Magnetization steps of spins 5/2 on a pair of butterflies sharing a body site

All 7 sites have spin s = 5/2. H = Σ J Sᵢ·Sⱼ over 10 bonds:
J = 1 on 1–2, 1–4, 1–5, 2–3, 2–4, 2–5, 2–6, 2–7, 3–6, 3–7
Bound the lowest energy E(S) of each total spin. With M the total Sᶻ, which M are provably the ground state's in H − hM?

Bounds on E(S) are rounded outwards (lower ones down, upper ones up). Gaps, steps and percentages come from the printed numbers.

The polarized state has E(35/2) = 10×6.25 = 62.5. A magnon Σ uᵢS⁻ᵢ lowers this by ε if εuᵢ = Σⱼ J sⱼ(uᵢ − uⱼ). Here Σⱼ J sⱼ is 7.5 on {1,3}, 15 on {2} and 5 on {4,5,6,7}, which leads to ε(ε − 5/2)(ε − 5)²(ε − 10)²(ε − 35/2) = 0. The largest ε is 17.5. With each spin split into 2s spins 1/2, magnons are bosons whose hard cores and SᶻSᶻ repulsion (J > 0) only raise the energy, so E(35/2 − k) ≥ 62.5 − 17.5k, and ε is the saturation field. A mode with this ε has u = 1 on {1,3…7} and −6 on {2}.

For S = 25/2, split H − 11.05M into solvable pieces, whose minima add up to a lower bound. S(A) sums the spins on the sites A, and a ⊗ b → c gives the sizes of two spins and of their sum. M′ is a piece's own M:
  0.2 S₁·S₄ − M′ is least at 5/2 ⊗ 5/2 → 4: 0.2×1.25 − 1×4 = −3.75; likewise S₁·S₅, S₃·S₆ and S₃·S₇
  0.5 S₁·S(4,5) − 3.75M′ is least at 5/2 ⊗ 5 → 13/2: 0.5×5 − 3.75×(13/2) = −21.875; likewise S₃·S(6,7)
  0.2 S₂·S(1,4,5,6) − 1.6M′ is least at 5/2 ⊗ 10 → 15/2: 0.2×(−27.5) − 1.6×(15/2) = −17.5; likewise S₂·S(1,4,5,7), S₂·S(3,4,6,7) and S₂·S(3,5,6,7)
  0.1 S₂·S(4,5,6,7) − 0.45M′ is least at 5/2 ⊗ 10 → 15/2: 0.1×(−27.5) − 0.45×(15/2) = −6.125
  0.15 S(1,2,4)² − 1.05M′ is least at spin 5/2: 0.15×8.75 − 1.05×(5/2) = −1.3125; likewise S(1,2,5)², S(2,3,6)² and S(2,3,7)²
Bonds in several pieces get their full J: 2×0.3 + 2×0.2 = 1 on 1–2; 0.5 + 0.3 + 0.2 = 1 on 1–4; 0.3 + 3×0.2 + 0.1 = 1 on 2–4 (and bonds equivalent by symmetry). The pieces' fields total 3.75 + 2×1.6 + 2×1.05 + 2×1 = 11.05 on 1, 3; 4×1.6 + 4×1.05 + 0.45 = 11.05 on 2; 3.75 + 3×1.6 + 1.05 + 1 + 0.45 = 11.05 on 4, 5, 6, 7. Subtract the squares' s(s+1) terms, 15.75. The sum is −4×3.75 − 2×21.875 − 4×17.5 − 6.125 − 4×1.3125 − 15.75 = −155.875, so at M = S, E(S) ≥ −155.875 + 11.05S.

A moment bound minimizes ⟨H⟩ requiring only ⟨O†O⟩ ≥ 0 for spin polynomials O of a given degree (at degree 3, scalars and vectors on connected sites), and that S² acts as S(S+1) in the moments used. From degree 2 it also uses two facts about a sector's lowest state: ⟨[H, Sᵢ·Sⱼ×Sₖ]⟩ = 0, and ⟨[O, [H, O]]⟩ ≥ 0 for O = Σ c Sᵢ·Sⱼ. At S = 25/2 the sizes are 7 (<0.1 s), 61 (<0.1 s) and 219 (0.4 s) moments. Certified bounds on E(S), with the pieces retuned for each S:
S | multiplets | magnons ≥ | pieces ≥ | degree 1 ≥ | degree 2 ≥ | degree 3 ≥ | trial ≤
33/2 | 6 | 45.00 | 43.43 | 17.49 | 44.99 | 44.99 | 45.00
31/2 | 21 | 27.50 | 25.72 | 0.99 | 28.49 | 28.49 | 28.51
29/2 | 56 | 10.00 | 9.48 | −14.51 | 12.99 | 12.99 | 13.01
27/2 | 126 | −7.50 | −5.08 | −22.07 | −1.51 | −1.51 | −1.49
25/2 | 252 | −25.00 | −17.61 | −27.34 | −15.01 | −15.01 | −14.99
23/2 | 455 | −42.50 | −25.00 | −32.11 | −20.28 | −20.02 | −19.99
21/2 | 750 | −60.00 | −31.17 | −36.38 | −25.04 | −25.01 | −24.99
19/2 | 1140 | −77.50 | −36.59 | −40.15 | −29.29 | −29.26 | −28.99
17/2 | 1610 | −95.00 | −41.07 | −43.42 | −33.04 | −33.01 | −32.99
15/2 | 2121 | −112.50 | −45.32 | −46.19 | −36.29 | −36.26 | −35.99
13/2 | 2604 | −130.00 | −48.91 | −48.46 | −39.04 | −39.01 | −38.99
11/2 | 2975 | −147.50 | −51.70 | −50.22 | −41.29 | −41.26 | −40.99
9/2 | 3150 | −165.00 | −53.14 | −51.49 | −43.04 | −43.01 | −42.99
7/2 | 3060 | −182.50 | −54.25 | −52.25 | −44.29 | −44.26 | −43.99
5/2 | 2666 | −200.00 | −54.25 | −52.51 | −45.01 | −45.01 | −44.99
3/2 | 1974 | −217.50 | −54.25 | −49.48 | −42.51 | −42.51 | −42.49
1/2 | 1050 | −235.00 | −54.25 | −46.32 | −40.01 | −40.01 | −39.99

Relative to the spectrum's width, about 62.5 + 44.99 = 107.49, the worst gaps to the trial energies are 181% for magnons (at S = 1/2), 13% for pieces (at S = 1/2), 26% for degree 1 (at S = 29/2), 0.28% for degree 2 (at S = 7/2) and 0.25% for degree 3 (at S = 7/2).

M = S is lowest wherever its trial energy − hS is below the lower bound − hS′ of every other spin S′. That proves these steps below saturation:
  M = 5/2 between h = 0 and −44.26 + 44.99 = 0.73
  M = 9/2 between h = −42.99 + 44.26 = 1.27 and −41.26 + 42.99 = 1.73
  M = 13/2 between h = −38.99 + 41.26 = 2.27 and −36.26 + 38.99 = 2.73
  M = 17/2 between h = −32.99 + 36.26 = 3.27 and −29.26 + 32.99 = 3.73
  M = 21/2 between h = −24.99 + 29.26 = 4.27 and −20.02 + 24.99 = 4.97
  M = 25/2 between h = −14.99 + 20.02 = 5.03 and −1.51 + 14.99 = 13.48
  M = 27/2 between h = −1.49 + 15.01 = 13.52 and 12.99 + 1.49 = 14.48
  M = 29/2 between h = 13.01 + 1.51 = 14.52 and 28.49 − 13.01 = 15.48
  M = 31/2 between h = 28.51 − 12.99 = 15.52 and 45 − 28.51 = 16.49
  M = 33/2 between h = 45 − 28.49 = 16.51 and 62.5 − 45 = 17.5
The widest of these, at 5/7 of the full M, spans 48% of the saturation field. With the upper and lower bounds swapped, the same test shows that S = 1/2 and 3/2 are never lowest at any h ≥ 0. The table leaves M = 7/2, 11/2, 15/2, 19/2 and 23/2 undecided.